Temple and Lehmann bounds for the attractive Hellmann potential in the s wave

In the continuum in three dimensions, H = −½∇² + V(r) in atomic units, with V(r) = −(1 + 0.5e^(−5r))/r. Bound the lowest level E with ℓ = 0, using N-term polynomials in r times r e^(−r) or in r² times r e^(−0.3r²) as reduced radial functions. Errors are relative to the binding energy.

Bounds are rounded outwards (lower ones down, upper ones up), and Temple's parameter ρ is rounded down. Errors and the gap come from the printed numbers.

Temple's bound, E ≥ ⟨H⟩ − σ²/(ρ − ⟨H⟩) with σ² = ⟨H²⟩ − ⟨H⟩², follows from (H − E)(H − ρ) ≥ 0. It needs a ρ above ⟨H⟩ and no higher than the rest of this sector's spectrum. Interval arithmetic shows V ≥ −1.5/r. That Coulomb potential, a constant plus ½[−b/r] with b = 3, adds ½[−b²/(2n + 2)²] to that constant for n nodes. It therefore has its second level at ½[−(3/4)²] ≈ −0.2813, so take ρ = −0.29. For reference, node counting gives −0.5478644 < E < −0.5478643. The tables give the N-term Ritz upper bound, that state's variance and Temple bound, and Lehmann's lower bound. Brackets give errors from the middle of the node count's interval.

For u = r e^(−r), Hu/u = −0.5 − 0.5e^(−5r)/r. ⟨e^(−5r)/r⟩ = 4/49 ≈ 0.0816327, so ⟨H⟩ ≈ −0.540816. The square is 0.25 + 0.5e^(−5r)/r + 0.25e^(−10r)/r², so ⟨H²⟩ ≈ 0.25000 + 0.04082 + 0.08333 ≈ 0.37415 and σ² ≈ 0.08167. Temple subtracts 0.08167/0.2508 ≈ 0.3256.
With u normalized and ru added, the matrices of 1, H and H² are S ≈ [[1, 1.5], [1.5, 3]], H ≈ [[−0.540816, −0.761662], [−0.761662, −1.005]] and G ≈ [[0.37415, 0.638504], [0.638504, 1.31446]]. From the unrounded entries, Ritz's equation is λ² + 0.456615λ − 0.0488126 ≈ 0. Lehmann's bound, the best Temple bound in the span, is the root below ρ of det(G − ρH − λ(H − ρS)), here λ² − 0.179595λ − 0.657614 ≈ 0.
N | Ritz | its σ² | its Temple bound | Lehmann
1 | −0.5408 (1.3%) | 0.0817 | −0.867 (58%) | −0.867 (58%)
2 | −0.5460 (0.34%) | 0.0595 | −0.779 (42%) | −0.727 (33%)
3 | −0.54699 (0.16%) | 0.04063 | −0.706 (29%) | −0.614 (12%)
4 | −0.54742 (0.081%) | 0.0265 | −0.651 (19%) | −0.585 (6.8%)
6 | −0.54774 (0.023%) | 0.01035 | −0.588 (7.3%) | −0.559 (2.0%)
8 | −0.547831 (0.0061%) | 0.00380 | −0.563 (2.8%) | −0.5510 (0.57%)
At N = 8 (50 ms), the Ritz state's innermost 1% of probability carries 93% of σ², and its outermost 1% carries under 1%. The node count's ρ = −0.131 would take Lehmann's bound to −0.5493 (0.26%).

For u = r e^(−0.3r²), Hu/u = −1/r + 0.9 − 0.18r² − 0.5e^(−5r)/r. ⟨1/r⟩ = 0.4√15/√π ≈ 0.874039, ⟨r²⟩ = 5/2 = 2.5 and ⟨e^(−5r)/r⟩ ≈ 0.0370158, so ⟨H⟩ ≈ −0.442547. The square is 1/r² − 1.8/r + 0.81 + 0.36r − 0.324r² + 0.0324r⁴ + e^(−5r)/r² − 0.9e^(−5r)/r + 0.18r e^(−5r) + 0.25e^(−10r)/r², so ⟨H²⟩ ≈ 1.200000 − 1.573270 + 0.810000 + 0.524423 − 0.810000 + 0.337500 + 0.200886 − 0.033314 + 0.001226 + 0.025917 ≈ 0.68337 and σ² ≈ 0.48752. Temple subtracts 0.48752/0.15255 ≈ 3.196.
Adding r²u gives S ≈ [[1, 2.5], [2.5, 10.4167]], H ≈ [[−0.442547, −1.08514], [−1.08514, −1.42013]] and G ≈ [[0.683368, 0.778389], [0.778389, 3.1201]]. From the unrounded entries, Ritz's equation is λ² + 0.145034λ − 0.131772 ≈ 0. Lehmann's is λ² + 2.16458λ − 3.44535 ≈ 0.
N | Ritz | its σ² | its Temple bound | Lehmann
1 | −0.4425 (19%) | 0.4875 | −3.64 (564%) | −3.64 (564%)
2 | −0.4426 (19%) | 0.500 | −3.72 (579%) | −3.24 (491%)
3 | −0.491 (10%) | 0.529 | −3.13 (471%) | −2.34 (327%)
4 | −0.4949 (9.7%) | 0.571 | −3.29 (501%) | −2.29 (318%)
6 | −0.511 (6.7%) | 0.618 | −3.31 (504%) | −2.08 (280%)
8 | −0.520 (5.1%) | 0.645 | −3.33 (508%) | −2.00 (265%)
At N = 8 (1.1 s), the Ritz state's innermost 1% of probability carries 85% of σ², and its outermost 1% carries under 1%.

With ρ = −0.29, the tables give at best −0.5510 ≤ E ≤ −0.547831, a gap of 0.58%.